Both sides of a second-order energy for a sech-type well in three-dimensional hyperbolic space

(a) A particle in three-dimensional hyperbolic space of curvature −1 has H = −∇² + V with V = −12 sech²r (ħ²/2m = 1), where r is the distance from a fixed point. E₀ is its lowest energy. The ground state has no node, so work among radial states. Here ∇²ψ = ψ″ + 2ψ′ coth r, with weight sinh²r. Put y = sech²r ∈ (0, 1], so that y′ = −2y tanh r, tanh²r = 1 − y and V = −12y. Adding εO to V, with O = y and small ε > 0, changes E₀ by ε⟨O⟩ − ε²χ to second order. Enclose χ.
(b) As in (a), with V = −20 sech²r (which becomes −20y).
(c) As in (a), with V = −42 sech²r (which becomes −42y).

Bounds are rounded outwards (lower ones down, upper ones up). Percentages come from the rounded numbers as printed.

(a) This is the Pöschl–Teller problem, with the state φ = sech³r and a gap Δ = 4 above it in its sector. Averaging over the normalized φ², ⟨yⁿ⁺¹⟩/⟨yⁿ⟩ = 2(n + 2)/(2n + 7), so ⟨y⟩ = 4/7 and ⟨y²⟩ = 8/21. Then Q = O − ⟨O⟩ = y − 4/7 has the variance ⟨16/49 − 8y/7 + y²⟩ = 16/49 − 32/49 + 8/21 = 8/147, and χ = (Qφ, (H − E₀)⁻¹Qφ) ≤ ⟨Q²⟩/Δ = 2/147 < 0.01361.

For any g let J = 2⟨gQ⟩ − ⟨g′²⟩, with g′ = dg/dr, and Rφ = Qφ − (H − E₀)gφ. Then ⟨R⟩ = 0 and χ − J = (Rφ, (H − E₀)⁻¹Rφ), so J ≤ χ ≤ J + ⟨R²⟩/Δ.

Take g = y/6, so that R = −4/7 + 3y − 3y². With ⟨y³⟩ = 64/231 and ⟨y⁴⟩ = 640/3003 as well,
  ⟨gQ⟩ = ⟨−2y/21 + y²/6⟩ = −8/147 + 4/63 = 4/441
  ⟨g′²⟩ = ⟨y²/9 − y³/9⟩ = 8/189 − 64/2079 = 8/693
  ⟨R²⟩ = ⟨16/49 − 24y/7 + 87y²/7 − 18y³ + 9y⁴⟩ = 16/49 − 96/49 + 232/49 − 384/77 + 1920/1001 = 232/7007
so χ ≥ 8/441 − 8/693 = 32/4851 > 0.00659 and χ ≤ 32/4851 + 58/7007 = 134/9009 < 0.01488.

Take g = y/4 − 3y²/32, so that R = −4/7 + 4y − 15y²/2 + 33y³/8. With ⟨y⁵⟩ = 512/3003 and ⟨y⁶⟩ = 1024/7293 as well,
  ⟨gQ⟩ = ⟨−y/7 + 17y²/56 − 3y³/32⟩ = −4/49 + 17/147 − 2/77 = 13/1617
  ⟨g′²⟩ = ⟨y²/4 − 5y³/8 + 33y⁴/64 − 9y⁵/64⟩ = 2/21 − 40/231 + 10/91 − 24/1001 = 8/1001
  ⟨R²⟩ = ⟨16/49 − 32y/7 + 172y²/7 − 453y³/7 + 357y⁴/4 − 495y⁵/8 + 1089y⁶/64⟩ = 16/49 − 128/49 + 1376/147 − 9664/539 + 2720/143 − 960/91 + 528/221 = 2144/357357
so χ ≥ 26/1617 − 8/1001 = 170/21021 > 0.00808 and χ ≤ 170/21021 + 536/357357 = 1142/119119 < 0.00959.

So 0.00808 ≤ χ ≤ 0.00959, a gap of 17% of χ itself. Numerically (uncertified) χ ≈ 0.008746. On the same scale the lower bounds 0.00659 and 0.00808 miss it by 25% and 7.6%, and the upper bounds 0.01361, 0.01488 and 0.00959 by 56%, 70% and 9.7%.

(b) This is the Pöschl–Teller problem, with the state φ = sech⁴r and a gap Δ = 8 above it in its sector. Averaging over the normalized φ², ⟨yⁿ⁺¹⟩/⟨yⁿ⟩ = 2(n + 3)/(2n + 9), so ⟨y⟩ = 2/3 and ⟨y²⟩ = 16/33. Then Q = O − ⟨O⟩ = y − 2/3 has the variance ⟨4/9 − 4y/3 + y²⟩ = 4/9 − 8/9 + 16/33 = 4/99, and χ = (Qφ, (H − E₀)⁻¹Qφ) ≤ ⟨Q²⟩/Δ = 1/198 < 0.005051.

Take g = y/12, so that R = −2/3 + 7y/3 − 11y²/6. With ⟨y³⟩ = 160/429 and ⟨y⁴⟩ = 128/429 as well,
  ⟨gQ⟩ = ⟨−y/18 + y²/12⟩ = −1/27 + 4/99 = 1/297
  ⟨g′²⟩ = ⟨y²/36 − y³/36⟩ = 4/297 − 40/3861 = 4/1287
  ⟨R²⟩ = ⟨4/9 − 28y/9 + 71y²/9 − 77y³/9 + 121y⁴/36⟩ = 4/9 − 56/27 + 1136/297 − 1120/351 + 352/351 = 28/3861
so χ ≥ 2/297 − 4/1287 = 14/3861 > 0.003626 and χ ≤ 14/3861 + 7/7722 = 35/7722 < 0.004533.

Take g = 3y/16 − 5y²/64, so that R = −2/3 + 4y − 29y²/4 + 65y³/16. With ⟨y⁵⟩ = 1792/7293 and ⟨y⁶⟩ = 28672/138567 as well,
  ⟨gQ⟩ = ⟨−y/8 + 23y²/96 − 5y³/64⟩ = −1/12 + 23/198 − 25/858 = 19/5148
  ⟨g′²⟩ = ⟨9y²/64 − 3y³/8 + 85y⁴/256 − 25y⁵/256⟩ = 3/44 − 20/143 + 85/858 − 175/7293 = 3/884
  ⟨R²⟩ = ⟨4/9 − 16y/3 + 77y²/3 − 761y³/12 + 1361y⁴/16 − 1885y⁵/32 + 4225y⁶/256⟩ = 4/9 − 32/9 + 112/9 − 30440/1287 + 10888/429 − 8120/561 + 36400/10659 = 908/415701
so χ ≥ 19/2574 − 3/884 = 349/87516 > 0.003987 and χ ≤ 349/87516 + 227/831402 = 545/127908 < 0.004261.

So 0.003987 ≤ χ ≤ 0.004261, a gap of 6.7% of χ itself. Numerically (uncertified) χ ≈ 0.0041152. On the same scale the lower bounds 0.003626 and 0.003987 miss it by 12% and 3.1%, and the upper bounds 0.005051, 0.004533 and 0.004261 by 23%, 10% and 3.5%.

(c) This is the Pöschl–Teller problem, with the state φ = sech⁶r and a gap Δ = 16 above it in its sector. Averaging over the normalized φ², ⟨yⁿ⁺¹⟩/⟨yⁿ⟩ = 2(n + 5)/(2n + 13), so ⟨y⟩ = 10/13 and ⟨y²⟩ = 8/13. Then Q = O − ⟨O⟩ = y − 10/13 has the variance ⟨100/169 − 20y/13 + y²⟩ = 100/169 − 200/169 + 8/13 = 4/169, and χ = (Qφ, (H − E₀)⁻¹Qφ) ≤ ⟨Q²⟩/Δ = 1/676 < 0.001480.

Take g = y/16, so that R = −10/13 + 5y/2 − 15y²/8. With ⟨y³⟩ = 112/221 and ⟨y⁴⟩ = 1792/4199 as well,
  ⟨gQ⟩ = ⟨−5y/104 + y²/16⟩ = −25/676 + 1/26 = 1/676
  ⟨g′²⟩ = ⟨y²/64 − y³/64⟩ = 1/104 − 7/884 = 3/1768
  ⟨R²⟩ = ⟨100/169 − 50y/13 + 475y²/52 − 75y³/8 + 225y⁴/64⟩ = 100/169 − 500/169 + 950/169 − 1050/221 + 6300/4199 = 200/54587
so χ ≥ 1/338 − 3/1768 = 29/22984 > 0.001261 and χ ≤ 29/22984 + 25/109174 = 651/436696 < 0.001491.

So 0.001261 ≤ χ ≤ 0.001480, a gap of 16% of χ itself. Numerically (uncertified) χ ≈ 0.0013655. On the same scale the lower bound misses it by 7.7%, and the upper bounds 0.001480 and 0.001491 by 8.4% and 9.2%.